Freezing one spin at a time: a lower bound for a 12-site piece of the square lattice in the Hubbard model

The sites, with one orbital each, lie on a square grid:

 1   2   3
     4   5   6
         7   8   9
            10  11  12

The 14 nearest-neighbour bonds are 1–2–3, 4–5–6, 7–8–9, 10–11–12, 2–4, 3–5, 5–7, 6–8, 8–10 and 9–11. The Hamiltonian is H = −t Σ hᵢⱼ + U Σ nᵢ↑nᵢ↓, where hᵢⱼ = Σσ (c†ᵢσ cⱼσ + h.c.) hops along a bond. Here t = 1 and U = 4, so energies are in units of t.

We bound E₀, the lowest energy of this finite lattice model with 10 electrons, from below using only 12×12 matrices.

Bounds are rounded outwards (lower ones down, upper ones up), unless marked “about”. Gaps and percentages come from the printed numbers.

The one-electron levels are ±2.646, ±2.136, ±1.414, ±0.662 and 0 (four times), so 10 free electrons leave an open shell, with two in the four orbitals at 0. Minimizing the one-body part and the interaction separately gives about −13.72. From above, the best determinant found, with Sᶻ = 1, gives −7.577 and a Lanczos vector of spin 0 over 627,264 determinants gives E₀ ≤ −8.683, a correlation energy of 1.106.

Every multiplet has a state with five electrons of each spin. Write H = H↑ + H↓, where H↑ has the up spins' one-body terms and half of the interaction. The down electrons don't move in H↑ (a Falicov–Kimball model), so its minimum is found by freezing them on five sites, raising those by 2, and filling the lowest five levels. H↓ has the same minimum. There are 792 patterns, in 161 symmetry classes, and all were bounded in interval arithmetic in <0.01 s. These are the lowest eight and the highest two. A bond is cut if just one of its ends holds a frozen electron.

frozen on | equivalent patterns | bonds cut | moving electrons there | energy ≥
{1, 6, 7, 9, 10} | 2 | 9 | 0.52 | −5.2367
{1, 3, 4, 6, 7} | 2 | 9 | 0.54 | −5.2342
{1, 3, 4, 9, 10} | 2 | 9 | 0.54 | −5.2272
{1, 3, 4, 6, 12} | 4 | 8 | 0.48 | −5.2079
{1, 3, 4, 9, 12} | 4 | 8 | 0.48 | −5.2051
{1, 3, 6, 7, 12} | 4 | 8 | 0.48 | −5.1988
{1, 3, 4, 6, 9} | 8 | 9 | 0.50 | −5.0842
{3, 4, 6, 7, 9} | 4 | 10 | 0.59 | −5.0509
{2, 5, 6, 8, 11} | 2 | 12 | not unique | −3.8497
{2, 3, 5, 8, 11} | 4 | 12 | not unique | −3.8481

With {1, 6, 7, 9, 10} frozen, the filled levels are −2.252, −1.655, −1, −0.330 and 0, and the next is 0.675. Before rounding, the filled levels add up to the table's first energy, so E₀ ≥ 2×(−5.2367) = −10.4734. That closes 64% of the distance from −13.72 to the upper bound and leaves 162% of the correlation energy.

Nothing yet makes the frozen and the moving electrons share one density, as the two spins do at Sᶻ = 0 in any multiplet. Adding Σ wᵢ(nᵢ↑ − nᵢ↓) to H↑ and subtracting it from H↓ leaves H unchanged, and keeps the halves mirror images. A moving electron now pays wᵢ and a frozen one −wᵢ. The table gives mean densities per spin and site for the pattern above, each rounded on its own, and tuned values of w, with w₁ = 0.

equivalent sites | frozen | moving | trial state | w
1, 12 | 1/2 | 0.26 | 0.45 | 0
2, 11 | 0 | 0.61 | 0.45 | 0.17
3, 4, 9, 10 | 1/2 | 0.42 | 0.46 | 0.01
5, 8 | 0 | 0.69 | 0.39 | 0.18
6, 7 | 1 | 0.11 | 0.30 | 0

lowest patterns now | bonds cut | filled levels' sum ≥ | Σw over the pattern | energy ≥
{1, 2, 5, 6, 9} | 8 | −4.4653 | 0.36 | −4.8253
{1, 3, 4, 9, 10} | 9 | −4.7803 | 0.04 | −4.8203
{2, 3, 6, 9, 11} | 8 | −4.4568 | 0.36 | −4.8168
{3, 5, 6, 8, 9} | 6 | −4.4360 | 0.38 | −4.8160
{2, 3, 5, 6, 9} | 7 | −4.4457 | 0.37 | −4.8157
{2, 3, 6, 8, 9} | 7 | −4.4436 | 0.37 | −4.8136

So E₀ ≥ 2×(−4.8253) = −9.6506, and the gap shrinks by 46%, to 87% of the correlation energy. For other U and electron numbers N the same steps give:

U | N | a lowest pattern at w = 0 | bonds cut | E₀ ≥ | with tuned w | E₀ ≤ (determinant)
−4 | 10 | {1, 2, 5, 8, 11} | 13 | −27.747 | −27.541 | −25.485
0.5 | 10 | {1, 3, 4, 6, 7} | 9 | −13.148 | −12.914 | −12.746
2 | 10 | {1, 3, 4, 6, 7} | 9 | −11.779 | −11.059 | −10.054
8 | 10 | {1, 3, 6, 7, 12} | 8 | −9.109 | −8.238 | −5.502
16 | 10 | {1, 2, 3, 4, 12} | 3 | −8.196 | −7.548 | −4.866
4 | 4 | {1, 12} | 2 | −9.394 | −8.738 | −8.056
4 | 6 | {1, 6, 12} | 4 | −11.317 | −10.477 | −9.224
4 | 8 | {1, 3, 6, 9} | 7 | −11.563 | −10.390 | −8.866
4 | 12 | {1, 3, 4, 6, 7, 11} | 12 | −7.705 | −7.705 | −6.044
4 | 14 | {1, 2, 5, 8, 9, 10, 11} | 9 | −2.474 | −1.651 | 0.423
4 | 16 | {1, 2, 3, 5, 6, 8, 9, 11} | 7 | 4.437 | 5.610 | 7.134